Anderson's cluster bound for the Ising model in a tilted field on the infinite kagome lattice

Each site is bonded to its four nearest neighbours. With Pauli matrices, H = Σ J ZᵢZⱼ − Σ h Xᵢ − Σ b Zᵢ. Enclose the ground-state energy per site, e₀, for
  (a) J = −1; h = 3; b = 1
  (b) J = −1; h = 6; b = 1

Bounds are rounded outwards (lower ones down, upper ones up). Percentages come from the rounded numbers as printed.

(a) The lattice contains a bow tie, with bonds 1–2, 1–3, 2–3, 3–4, 3–5, 4–5. Let K be the same model on this cluster, with J = −2; h = 6 on site 3 and 3 elsewhere; b = 2 on site 3 and 1 elsewhere. Its couplings total ΣJ = −12, Σh = 18, Σb = 6, which is what H has for 6 sites, counting half of each bond at a site. The lattice's symmetries reach every site and every bond, so all copies of K add up to a multiple of H. Hence e₀ is at least K's lowest level divided by that number of sites.

No off-diagonal element is positive, so by Perron–Frobenius some ground state is nonnegative and has every symmetry. Up to the site permutations (1 4 2 5) and (1 2), the amplitudes (with their weights) are ψ₁ on ↑↑↑↑↑ (1), ψ₂ on ↓↑↑↑↑ (4), ψ₃ on ↑↑↓↑↑ (1), ψ₄ on ↓↓↑↑↑ (2), ψ₅ on ↓↑↓↑↑ (4), ψ₆ on ↓↑↑↓↑ (4), ψ₇ on ↓↓↓↑↑ (2), ψ₈ on ↓↓↑↓↑ (4), ψ₉ on ↓↑↓↓↑ (4), ψ₁₀ on ↓↓↓↓↑ (4), ψ₁₁ on ↓↓↑↓↓ (1), ψ₁₂ on ↓↓↓↓↓ (1). The weight w counts the configurations that share an amplitude. K is symmetric for the squared norm Σ wψ², and ⟨K⟩ = Σ wψ(Kψ)/Σ wψ². On the amplitudes, K acts as
  (Kψ)₁ = −18ψ₁ − 12ψ₂ − 6ψ₃
  (Kψ)₂ = −3ψ₁ − 8ψ₂ − 3ψ₄ − 6ψ₅ − 6ψ₆
  (Kψ)₃ = −6ψ₁ + 2ψ₃ − 12ψ₅
  (Kψ)₄ = −6ψ₂ − 6ψ₄ − 6ψ₇ − 6ψ₈
  (Kψ)₅ = −6ψ₂ − 3ψ₃ + 4ψ₅ − 3ψ₇ − 6ψ₉
  (Kψ)₆ = −6ψ₂ + 2ψ₆ − 6ψ₈ − 6ψ₉
  (Kψ)₇ = −6ψ₄ − 6ψ₅ − 2ψ₇ − 6ψ₁₀
  (Kψ)₈ = −3ψ₄ − 6ψ₆ + 4ψ₈ − 6ψ₁₀ − 3ψ₁₁
  (Kψ)₉ = −6ψ₅ − 6ψ₆ + 6ψ₉ − 6ψ₁₀
  (Kψ)₁₀ = −3ψ₇ − 6ψ₈ − 6ψ₉ − 3ψ₁₂
  (Kψ)₁₁ = −12ψ₈ + 6ψ₁₁ − 6ψ₁₂
  (Kψ)₁₂ = −12ψ₁₀ − 6ψ₁₁ − 6ψ₁₂
For any positive ψ, the lowest level is a weighted average of the entry-by-entry ratios Kψ/ψ, as the overlap of ψ with that nonnegative ground state shows. So the least ratio is a lower bound (Barta). ψ = (95, 30, 28, 16, 12, 10, 10, 6, 6, 5, 4, 5) gives Kψ = (−2238, −705, −658, −372, −282, −232, −218, −126, −126, −117, −78, −114), so e₀ ≥ (−2238/95)/6 = −373/95 ≥ −3.9264.

For an upper bound, give every site the unnormalized amplitudes (3, 1) on ↑, ↓, with ⟨Z⟩ = 4/5 and ⟨X⟩ = 3/5. With 2 bonds per site, e₀ ≤ −2·(4/5)·(4/5) − 3·(3/5) − 4/5 = −3.88.

Hence −3.9264 ≤ e₀ ≤ −3.88, a gap of 1.2% of the trial energy's depth below the spectrum's mean (at 0).

(b) The lattice contains a triangle, with bonds 1–2, 1–3, 2–3. Let K be the same model on this cluster, with J = −2; h = 6; b = 1. Its couplings total ΣJ = −6, Σh = 18, Σb = 3, which is what H has for 3 sites.

Up to the site permutations (1 2 3) and (1 2), the amplitudes (with their weights) are ψ₁ on ↑↑↑ (1), ψ₂ on ↓↑↑ (3), ψ₃ on ↓↓↑ (3), ψ₄ on ↓↓↓ (1). Now
  (Kψ)₁ = −9ψ₁ − 18ψ₂
  (Kψ)₂ = −6ψ₁ + ψ₂ − 12ψ₃
  (Kψ)₃ = −12ψ₂ + 3ψ₃ − 6ψ₄
  (Kψ)₄ = −18ψ₃ − 3ψ₄
ψ = (57, 32, 25, 28) gives Kψ = (−1089, −610, −477, −534), so e₀ ≥ (−363/19)/3 = −121/19 ≥ −6.3685.

For an upper bound, give every site the unnormalized amplitudes (3, 2) on ↑, ↓, with ⟨Z⟩ = 5/13 and ⟨X⟩ = 12/13. With 2 bonds per site, e₀ ≤ −2·(5/13)·(5/13) − 6·(12/13) − 5/13 = −1051/169 ≤ −6.2189.

Hence −6.3685 ≤ e₀ ≤ −6.2189, a gap of 2.4% of the trial energy's depth below the spectrum's mean (at 0).